A dilute three-dimensional Bose gas with three repulsive steps

Spinless bosons fill space, with ħ = mass = 1 and a pair potential v(r) that is 36 up to r = 0.3, 16 up to r = 0.5, 2.25 up to r = 1 and 0 beyond. We bound the ground-state energy per particle, e, in the thermodynamic limit, at the densities n = 0.0001, n = 10⁻⁷, n = 10⁻⁹ and n = 5×10⁻¹⁹.

Bounds on e are rounded outwards (lower ones down, upper ones up), and the gaps between them come from the printed numbers. Each k² is rounded down.

Solve ∇²f = vf outwards, with sinh(κr)/r and cosh(κr)/r, κ = √v: κ = 6 gives f′/f = 3.004 at r = 0.3, κ = 4 gives f′/f = 2.383 at r = 0.5 and κ = 1.5 gives f′/f = 0.8683 at r = 1. Matching 1 − a/r gives the scattering length a = 0.8683/1.8683 = 0.4648. Energies marked * are in units of the dilute limit, 2πna. The mean field would give e* ≤ 3.234.

Dyson's lemma. If −∇²f + vf = k²f has f > 0 and f′ ≥ 0 up to R, then integrating along rays in the other particles' Voronoi cells gives H ≥ k²X/2, where X counts the particles with a neighbour within R. The others form a packing, so their share is at most √2/(nR³) (Hales), and e ≥ k²(1 − share)/2.

From above, take such an f with f′(b) just above 0, scaled to 1 from b on. Its product over pairs has e = (n/2)∫g(v − ½∇²ln f) (Jackson–Feenberg). The bracket is nonnegative, and as f ≤ 1 the pair distribution obeys g ≤ f²/(1 − h)², with h = n∫(1 − f²). So e ≤ e₂/(1 − h)², where e₂ = (n/2)∫(f′² + vf²).

Quantity | n = 0.0001 | n = 10⁻⁷ | n = 10⁻⁹ | n = 5×10⁻¹⁹
na³ | 0.0000100 | 1.00×10⁻⁸ | 1.00×10⁻¹⁰ | 5.02×10⁻²⁰
R | 30 | 310 | 1300 | 1.9×10⁶
k² | 0.0000531 | 4.69×10⁻⁸ | 6.35×10⁻¹⁰ | 2.03×10⁻¹⁹
packed share | 0.524 | 0.475 | 0.644 | 0.412
e* ≥ | 0.0432 | 0.0421 | 0.0387 | 0.0408
b | 10 | 100 | 500 | 600000
h | 0.011995 | 0.00117 | 0.000293 | 2.10×10⁻⁷
e₂* | 1.058446 | 1.0056 | 1.001114 | 1.0000
e* ≤ | 1.0844 | 1.0080 | 1.0018 | 1.0001

Cells (Lieb–Yngvason). In Neumann cells of side ℓ, keep a share η of the kinetic energy, with gap Δ = ηπ²/(2ℓ²), and turn the rest into UX, with U = (1 − η)k²/2. In the constant state |0⟩ of p particles, let q be the chance that a pair is within R, and q₀ ≤ 1 its value without walls. Then ⟨X⟩ ≥ x = p(q/q₀)(1 − (1 − q₀)^(p−1)), and counting pairs gives ⟨X²⟩/⟨X⟩ ≤ w = min(p, p(p − 1)q[2 + (p − 2)(4q₀ + (p − 3)q)]/x). Since X ≥ X|0⟩⟨0|X/⟨X⟩, the cell's energy Eₚ is at least the smaller root of E² − (Δ + Uw)E + ΔUx, and E₁ = 0. If Eₚ ≥ μp − c up to a p at which Eₚ ≥ μp, superadditivity extends that to all p, and e ≥ μ − c/(nℓ³). The tables show a few p, and their x, w and Eₚ* use unrounded inputs.

n = 0.0001: ℓ = 28, R = 12, k² = 0.000866 and η = 0.29 give Δ* = 6.25, U* = 1.05 and q = 0.1929. Take μ* = 0.3109.
p | 2 | 4 | 6
x | 0.3857 | 1.635 | 3.035
w | 2.000 | 4.000 | 6.000
Eₚ* | 0.3157 | 1.156 | 1.866
Eₚ* − μ*p | −0.3061 | −0.0876 | 0.0006
The worst of all p ≤ 6 is p = 1, so e* ≥ 0.3109 − 0.3109/2.1952, which certifies 0.169.

n = 10⁻⁷: ℓ = 340, R = 84, k² = 0.00000237 and η = 0.21 give Δ* = 30.7, U* = 3.21 and q = 0.04705. Take μ* = 0.6370.
p | 2 | 3 | 10 | 17
x | 0.09409 | 0.2734 | 3.308 | 8.204
w | 2.000 | 2.326 | 8.519 | 17.00
Eₚ* | 0.2512 | 0.7186 | 6.295 | 10.86
Eₚ* − μ*p | −1.0228 | −1.1924 | −0.075 | 0.031
The worst of all p ≤ 17 is p = 3, so e* ≥ 0.6370 − 1.1924/3.9304, which certifies 0.333.

n = 10⁻⁹: ℓ = 2100, R = 330, k² = 3.88×10⁻⁸ and η = 0.18 give Δ* = 69.0, U* = 5.45 and q = 0.01353. Take μ* = 0.8870.
p | 2 | 4 | 9 | 17 | 25
x | 0.02706 | 0.1598 | 0.9206 | 3.264 | 6.768
w | 2.000 | 2.193 | 3.200 | 6.559 | 12.41
Eₚ* | 0.1275 | 0.7488 | 4.209 | 13.44 | 22.24
Eₚ* − μ*p | −1.6465 | −2.7992 | −3.774 | −1.639 | 0.065
The worst of all p ≤ 25 is p = 9, so e* ≥ 0.8870 − 3.774/9.261, which certifies 0.479.

n = 5×10⁻¹⁹: ℓ = 6.2×10⁶, R = 230000, k² = 1.14×10⁻¹⁶ and η = 0.031 give Δ* = 2730, U* = 37.8 and q = 0.0002050. Take μ* = 1.733.
p | 2 | 59 | 118 | 303 | 488
x | 0.0004101 | 0.6974 | 2.796 | 18.17 | 46.28
w | 2.000 | 2.720 | 4.895 | 21.45 | 53.43
Eₚ* | 0.01509 | 25.65 | 102.7 | 648.7 | 1446
Eₚ* − μ*p | −3.45091 | −76.597 | −101.794 | 123.601 | 600.296
The worst of all p ≤ 488 is p = 118, so e* ≥ 1.733 − 101.794/119.164, which certifies 0.878.

Result | n = 0.0001 | n = 10⁻⁷ | n = 10⁻⁹ | n = 5×10⁻¹⁹
e* ≥, cells reoptimized for Temple's Ux(Δ − Uw)/(Δ − Ux) | 0.148 | 0.303 | 0.459 | 0.877
best gap/upper bound | 84% | 67% | 52% | 12%